Density-matrix bounds for triazene (H₂NNNH) as the orbital space grows

The model geometry is planar Cs, with these bond lengths in Å: N1–N2 1.32; N2–N3 1.24; N1–H1 1.02; N1–H2 1.01; N3–H3 1.04. Angles: N3–N2–N1 120°, H1–N1–N2 122°, H2–N1–N2 117°, H3–N3–N2 112°. Dihedrals: N3–N2–N1–H1 0°, H3–N3–N2–N1 0°. H(M) is the Coulomb Hamiltonian of 8 electrons in the 4 highest filled orbitals of restricted Hartree–Fock/cc-pVDZ and the first M − 4 of their MP2 natural virtual orbitals, with 8 inner orbitals (8 a′) kept full. This finite model is defined by its integrals in double precision, and its lower bounds say nothing about the continuum.

Orbitals (Cs labels; main atomic weights; outer means beyond the valence shells):
1 (a″): π(N–N); N2 2p 41%, N1 2p 38%
2 (a′): mixed; N2 2p 39%, N3 2p 34%
3 (a′): in-plane π*(N2–N3); N3 2p 41%, N2 2p 23%, H3 1s 10%
4 (a″): mixed π; N1 2p 52%, N3 2p 40%
5 (a″): π*(N–N); N2 2p 52%, N3 2p 39%
6 (a′): partly outer
7 (a′): outer
8 (a′): σ*(N2–N3, N3–H3); N3 2p 36%, N2 2p 23%, non-valence 17%
9 (a″): outer N1 p
10 (a′): partly outer
11 (a″): outer N3 p
12 (a′): outer

E(M) is its lowest singlet eigenvalue, in millihartree (mEh) from the Hartree–Fock determinant Φ, at −165.0215 hartree. How tight are the lower bounds at M = 5, 6, 7, 8, 9, 11 and 12, and does a bound for one space hold in the next?

Energy bounds are rounded outwards (lower ones down, upper ones up), and the tabulated MP2, CCSD and CCSD(T) energies towards E. The gaps and percentages that follow come from the printed numbers, and are rounded up where marked ≤.

⟨H⟩ is linear in the one- and two-electron density matrices (the moments), so its minimum under conditions that every state obeys is a lower bound, here certified in interval arithmetic. The minimizing moments are called the optimum. With annihilators a, occupations n = a†a and their total N, ⟨B†B⟩ ≥ 0 for any linear combination B of monomials aa (D), a†a† (Q) or a†a (G). For aaa (T1) or a†aa (T2), the three-electron terms cancel in ⟨B†B + BB†⟩ ≥ 0. The moments are spin-invariant, and obey the sum rules ⟨X(N − 8)⟩ = ⟨XS_z⟩ = 0 for X = 1 or a†a.

The MP2 occupations of orbitals 5 to 12 are 0.046, 0.013, 0.0090, 0.0065, 0.0061, 0.0053, 0.0049, 0.0032. Full CI gives the trial states Ψ, which are numerically exact.
M | determinants | totally symmetric singlet functions | distinct moments | E ≤
5 | C(5,4)² = 25 | 9 | 106 | −35.1146
6 | C(6,4)² = 225 | 57 | 201 | −51.6849
7 | C(7,4)² = 1,225 | 254 | 353 | −66.4295
8 | C(8,4)² = 4,900 | 900 | 583 | −74.9414
9 | C(9,4)² = 15,876 | 2,676 | 906 | −86.294
11 | C(11,4)² = 108,900 | 16,410 | 1,957 | −105.52
12 | C(12,4)² = 245,025 | 35,505 | 2,745 | −110.24

Lower bounds, each with its gap over the correlation energy −E(M) and its seconds (– was not run):
M | DQ | DQG | DQG+T1 | DQG+T1+T2
5 | −35.1147 (≤ 0.00029%, 0.02) | −35.1147 (≤ 0.00029%, 0.03) | −35.1147 (≤ 0.00029%, 0.06) | −35.1147 (≤ 0.00029%, 0.2)
6 | −127.5 (147%, 0.04) | −53.176 (2.9%, 0.07) | −52.705 (2.0%, 0.1) | −51.7105 (0.050%, 0.7)
7 | −236.8 (256%, 0.09) | −69.81 (5.1%, 0.2) | −68.005 (2.4%, 0.3) | −66.5438 (0.17%, 2.2)
8 | −332 (343%, 0.2) | −80.96 (8.0%, 0.4) | −78.01 (4.1%, 1.1) | −75.1312 (0.25%, 5.1)
9 | −407 (372%, 0.4) | −95.09 (10%, 0.9) | −90.69 (5.1%, 1.7) | −86.557 (0.30%, 18)
11 | −632 (499%, 3.8) | −118.70 (12%, 5.7) | −114.07 (8.1%, 14) | –
12 | −665 (503%, 12) | −125.91 (14%, 18) | −121.70 (10%, 40) | –
At M = 5 there are only two holes, for which Q is exact.

At M = 6 (moments are uncertified), the DQG optimum violates T1, for example on orbitals 2 [mixed], 3 [in-plane π*(N2–N3)], 4 [mixed π], 5 [π*(N–N)] and 6 [partly outer]. Take B₁ = a₃↓a₃↑a₂↑, B₂ = a₆↑a₅↑a₄↓, B₃ = a₆↓a₆↑a₃↑ and B₄ = a₆↓a₆↑a₂↑, with {B₁†, B₂} = 0 (braces are anticommutators).
rounded mean of | Ψ | DQG
{B₁†, B₁} = n₂↑n₃↑n₃↓ + (1−n₂↑)(1−n₃↑)(1−n₃↓) = 1 − n₂↑ − n₃↑ − n₃↓ + n₂↑n₃↑ + n₂↑n₃↓ + n₃↑n₃↓ | 0.99129 | 0.99205
{B₂†, B₂} = n₄↓n₅↑n₆↑ + (1−n₄↓)(1−n₅↑)(1−n₆↑) | 0.00295 | 0.00358
{B₃†, B₃} = n₃↑n₆↑n₆↓ + (1−n₃↑)(1−n₆↑)(1−n₆↓) | 0.00235 | 0.00187
{B₄†, B₄} = n₂↑n₆↑n₆↓ + (1−n₂↑)(1−n₆↑)(1−n₆↓) | 0.00152 | 0.00145
{B₁†, B₃} = −[n₃↑ + (1−n₃↑)]a†₂↑a†₃↓a₆↓a₆↑ = −a†₂↑a†₃↓a₆↓a₆↑ | 0.01452 | 0.01367
{B₁†, B₄} = [n₂↑ + (1−n₂↑)]a†₃↑a†₃↓a₆↓a₆↑ = a†₃↑a†₃↓a₆↓a₆↑ | −0.02996 | −0.03530
{B₂†, B₃} = −[n₆↑ + (1−n₆↑)]a†₄↓a†₅↑a₆↓a₃↑ = −a†₄↓a†₅↑a₆↓a₃↑ | 0.00085 | 0.00108
{B₂†, B₄} = −[n₆↑ + (1−n₆↑)]a†₄↓a†₅↑a₆↓a₂↑ = −a†₄↓a†₅↑a₆↓a₂↑ | 0.00059 | 0.00100
{B₃†, B₄} = [n₆↑n₆↓ − (1−n₆↑)(1−n₆↓)]a†₃↑a₂↑ = −(1 − n₆↑ − n₆↓)a†₃↑a₂↑ | −0.00099 | −0.00111
For B = B₁ − 9B₂ + 11B₃ + 23B₄, the last column gives ⟨B†B + BB†⟩ = 0.99205 + 81×0.00358 + 121×0.00187 + 529×0.00145 + 22×0.01367 − 46×0.03530 − 198×0.00108 − 414×0.00100 − 506×0.00111 = −0.23721, against 0.34645 in Ψ. Alone, this 4×4 block gives E ≥ −53.105, closing 4.8% of the gap.

At M = 6, the DQG optimum violates T2, for example on orbitals 2 [mixed], 3 [in-plane π*(N2–N3)] and 6 [partly outer]. Take B₁ = a†₂↓a₆↑a₃↑ and B₂ = a†₃↓a₆↑a₂↑.
rounded mean of | Ψ | DQG
{B₁†, B₁} = (1−n₂↓)n₃↑n₆↑ + n₂↓(1−n₃↑)(1−n₆↑) = n₂↓ − n₂↓n₃↑ − n₂↓n₆↑ + n₃↑n₆↑ | 0.00206 | 0.00189
{B₂†, B₂} = n₂↑(1−n₃↓)n₆↑ + (1−n₂↑)n₃↓(1−n₆↑) | 0.00123 | 0.00146
{B₁†, B₂} = −[n₆↑ + (1−n₆↑)]a†₃↑a†₃↓a₂↓a₂↑ = −a†₃↑a†₃↓a₂↓a₂↑ | −0.00146 | −0.00195
In the last column the cross term's size exceeds the Cauchy–Schwarz limit √(0.00189×0.00146) = 0.00166. For B = B₁ + B₂, ⟨B†B + BB†⟩ = 0.00189 + 0.00146 − 2×0.00195 = −0.00055, against 0.00037 in Ψ. Alone, this 2×2 block gives E ≥ −53.144, closing 2.1% of the gap.

At M = 7, the DQG optimum violates T1, for example on orbitals 2 [mixed], 3 [in-plane π*(N2–N3)] and 7 [outer]. For B = a₇↑a₃↑a₂↑, {B†, B} = n₂↑n₃↑n₇↑ + (1−n₂↑)(1−n₃↑)(1−n₇↑) = 1 − n₂↑ − n₃↑ − n₇↑ + n₂↑n₃↑ + n₂↑n₇↑ + n₃↑n₇↑ has the mean 0.0001 in Ψ, but −0.0004 in that optimum. Alone, this inequality gains next to nothing.

At M = 7, the DQG optimum violates T2, for example on orbitals 2 [mixed], 3 [in-plane π*(N2–N3)], 6 [partly outer] and 7 [outer]. Take B₁ = a†₆↓a₇↑a₂↑ and B₂ = a†₆↓a₆↑a₃↑.
rounded mean of | Ψ | DQG
{B₁†, B₁} = n₂↑(1−n₆↓)n₇↑ + (1−n₂↑)n₆↓(1−n₇↑) = n₆↓ − n₂↑n₆↓ + n₂↑n₇↑ − n₆↓n₇↑ | 0.00330 | 0.00324
{B₂†, B₂} = n₃↑n₆↑(1−n₆↓) + (1−n₃↑)(1−n₆↑)n₆↓ | 0.00340 | 0.00222
{B₁†, B₂} = [(1−n₆↓) + n₆↓]a†₂↑a†₇↑a₆↑a₃↑ = a†₂↑a†₇↑a₆↑a₃↑ | −0.00314 | −0.00310
In the last column the cross term's size exceeds the Cauchy–Schwarz limit √(0.00324×0.00222) = 0.00268. For B = B₁ + B₂, ⟨B†B + BB†⟩ = 0.00324 + 0.00222 − 2×0.00310 = −0.00074, against 0.00042 in Ψ. Alone, this 2×2 block gives E ≥ −69.78, closing 0.9% of the gap.

The best bounds enclose the fall in E at each step. The last two columns name the first trial state that lies below the smaller space's lower bound.
step | at least | at most | undercuts DQG | undercuts DQ
5 → 6 | −35.1147 − (−51.6849) = 16.5702 | −35.1146 − (−51.7105) = 16.5959 | M = 6 | M = 6
6 → 7 | −51.7105 − (−66.4295) = 14.719 | −51.6849 − (−66.5438) = 14.8589 | M = 7 | none here
7 → 8 | −66.5438 − (−74.9414) = 8.3976 | −66.4295 − (−75.1312) = 8.7017 | M = 8 | none here
8 → 9 | −75.1312 − (−86.294) = 11.1628 | −74.9414 − (−86.557) = 11.6156 | M = 9 | none here
9 → 11 | −86.557 − (−105.52) = 18.963 | −86.294 − (−114.07) = 27.776 | M = 11 | none here
11 → 12 | −114.07 − (−110.24) = −3.83, but 0 since the spaces are nested | −105.52 − (−121.70) = 16.18 | none here | none here
So a bound does not carry over: the best one for M = 5, 6, 7, 8 or 9 is provably false in the next space.

Floating-point approximations, and the side of E(M) on which the bounds put them:
M | MP2 | CCSD | CCSD(T)
5 | −20.9 above | −35.1146 undecided | −35.1146 undecided
6 | −38.6 above | −51.21 above | −51.540 above
7 | −53.5 above | −65.66 above | −66.14 above
8 | −61.1 above | −73.95 above | −74.60 above
9 | −69.3 above | −85.17 above | −85.90 above
11 | −85.4 above | −103.5 above | −104.99 above
12 | −89.7 above | −108.2 above | −109.70 above
With all 45 virtual orbitals, MP2 gives −148.5.